Certifying the spin gap of an acyclic C₁₂H₁₄ non-Kekulé diradical in the Hubbard model

The molecule is C₁₂H₁₄, with the SMILES [CH2]C=C(C=C)C(=CC=C)C([CH2])=C. Its 12 carbons, numbered in that order, have one π orbital each, and the 11 bonds are 1–2–3–4–5, 6–7–8–9, 10–11, 3–6, 6–10 and 10–12. The Hamiltonian is H = −t Σ hᵢⱼ + U Σ nᵢ↑nᵢ↓, where hᵢⱼ = Σσ (c†ᵢσ cⱼσ + h.c.) hops along a bond. Here t = 1 and U = 2, so energies are in units of t.

For 12 π electrons in this finite lattice model, E(S) is the lowest energy with total spin S. Which spin lies lowest, and by how much?

Bounds are rounded outwards (lower ones down, upper ones up). Gaps and ratios come from the rounded numbers.

The Hückel levels are ±2.236, ±1.618, ±1.414, ±1, ±0.618 and 0 (twice), so 12 free electrons leave an open shell, with two in the two orbitals at 0. That level is spanned by |1⟩ − |3⟩ + |5⟩ + |7⟩ − |9⟩ and |11⟩ − |12⟩, which share no atom. Atoms 1, 3, 5, 7, 9 and 10 form one sublattice, against six in the other, so Lieb's theorem gives S = 0, but not the size of the gap. The table has the first four of the seven possible spins.

S | multiplets | free electrons | E(S) ≤ (Lanczos vector)
0 | 226,512 | −13.77 | −9.1336
1 | 382,239 | −13.77 | −9.1030
2 | 196,625 | −12.54 | −8.3089
3 | 44,044 | −10.54 | −7.0381

The trial states suggest Δ = E(1) − E(0) ≈ 0.0306, but a positive lower bound on Δ needs a lower bound on E(1) above −9.1336. We minimize ⟨H⟩ over moments for which ⟨A†B⟩ is a positive semidefinite matrix, and verify the dual solution in interval arithmetic. The sector enters as ⟨A†Z⟩ = 0 for Z = Σnᵢ − 12 and the total Sᶻ − S and S⁺, which annihilate a multiplet's top state. Moments are averaged over particle–hole conjugation and the four permutations of the atoms that preserve H. Rung 0 draws A and B from 1, cᵢσ, nᵢ, nᵢ↑nᵢ↓, cᵢ↑cᵢ↓ and the spins Sᵢ, and each later rung adds a family, all together with adjoints, spin-rotated images and i ↔ j.

rung | added | moments | seconds | E(0) ≥ | E(1) ≥ | Δ ≥ | Δ ≤
0 | – | 190 and 335 | 0.3 | −13.7728 | −13.7728 | −4.6392 | 4.6698
1 | nᵢ↓cᵢ↑ on the 12 atoms | 246 and 452 | 0.4 | −9.7957 | −9.5527 | −0.4191 | 0.6927
2 | Sᶻᵢcⱼ↑ + S⁻ᵢcⱼ↓ on the 11 bonds | 421 and 831 | 1.3 | −9.4087 | −9.2883 | −0.1547 | 0.3057
3 | Sᶻᵢcₖ↑ + S⁻ᵢcₖ↓ on the 13 pairs i, k two bonds apart | 755 and 1539 | 4.8 | −9.2690 | −9.2128 | −0.0792 | 0.1660
4 | c†ⱼ↓cᵢ↑cᵢ↓ on the 11 bonds | 1111 and 2296 | 12 | −9.2616 | −9.2047 | −0.0711 | 0.1586
5 | c†ᵢσ cⱼσ′ and cᵢσ cⱼσ′ on the 11 bonds | 1286 and 2701 | 18 | −9.2458 | −9.1857 | −0.0521 | 0.1428
6 | nᵢcⱼ↑ on the 11 bonds | 1708 and 3592 | 38 | −9.2164 | −9.1586 | −0.0250 | 0.1134

No rung proves Δ > 0: the last leaves 0.0556 between the bounds on E(1), which is 1.8 times the expected gap. The differences of each rung's two lower bounds, 0.2430, 0.1204, 0.0562, 0.0569, 0.0601 and 0.0578 from rung 1 on, are only estimates. At rung 3, a rotation-invariant mixture with only ⟨S²⟩ ≥ 2 has 755 moments and gives E(1) ≥ −9.2708, a loss of 0.0580. Keeping Sᶻ = 1 but dropping the condition on S⁺ gives −9.2144, a loss of 0.0016.

Some uncertified moments at rung 6, beside the symmetry-averaged trial states', are:

moment | S = 0, optimum | S = 0, trial | S = 1, optimum | S = 1, trial
⟨Sᶻ₁⟩ | 0.000 | 0.000 | 0.128 | 0.137
⟨Sᶻ₂⟩ | 0.000 | 0.000 | −0.037 | −0.046
⟨Sᶻ₃⟩ | 0.000 | 0.000 | 0.118 | 0.133
⟨Sᶻ₆⟩ | 0.000 | 0.000 | −0.023 | −0.034
⟨Sᶻ₇⟩ | 0.000 | 0.000 | 0.118 | 0.127
⟨Sᶻ₈⟩ | 0.000 | 0.000 | −0.033 | −0.041
⟨Sᶻ₉⟩ | 0.000 | 0.000 | 0.133 | 0.131
⟨Sᶻ₁₀⟩ | 0.000 | 0.000 | −0.054 | −0.057
⟨h₁₂⟩ | 1.525 | 1.550 | 1.528 | 1.547
⟨h₂₃⟩ | 0.937 | 0.916 | 0.932 | 0.919
⟨h₃₆⟩ | 1.012 | 1.008 | 1.006 | 1.007
⟨h₆₇⟩ | 1.194 | 1.197 | 1.199 | 1.225
⟨h₆,₁₀⟩ | 0.756 | 0.748 | 0.733 | 0.700
⟨h₇₈⟩ | 1.038 | 1.010 | 1.032 | 1.002
⟨h₈₉⟩ | 1.473 | 1.508 | 1.475 | 1.514
⟨h₁₀,₁₁⟩ | 1.196 | 1.199 | 1.198 | 1.212
electrons per orbital at −1.000 | 1.897 | 1.899 | 1.897 | 1.899
electrons per orbital at −0.618 | 1.835 | 1.841 | 1.822 | 1.857
electrons per orbital at 0.000 | 1.000 | 1.000 | 1.000 | 1.000
electrons per orbital at 0.618 | 0.165 | 0.159 | 0.178 | 0.143

For other values of U the first rungs give these lower bounds on Δ.

U | E(0) ≤ | E(1) ≤ | difference | rung 1 | rung 2 | rung 3 | rung 4
1 | −11.203 | −11.192 | 0.011 | −0.143 | −0.058 | −0.027 | −0.023
4 | −6.283 | −6.235 | 0.048 | −0.799 | −0.295 | −0.151 | −0.142
8 | −3.607 | −3.570 | 0.037 | −0.842 | −0.311 | −0.121 | −0.116
16 | −1.881 | −1.860 | 0.021 | −0.562 | −0.197 | −0.050 | −0.048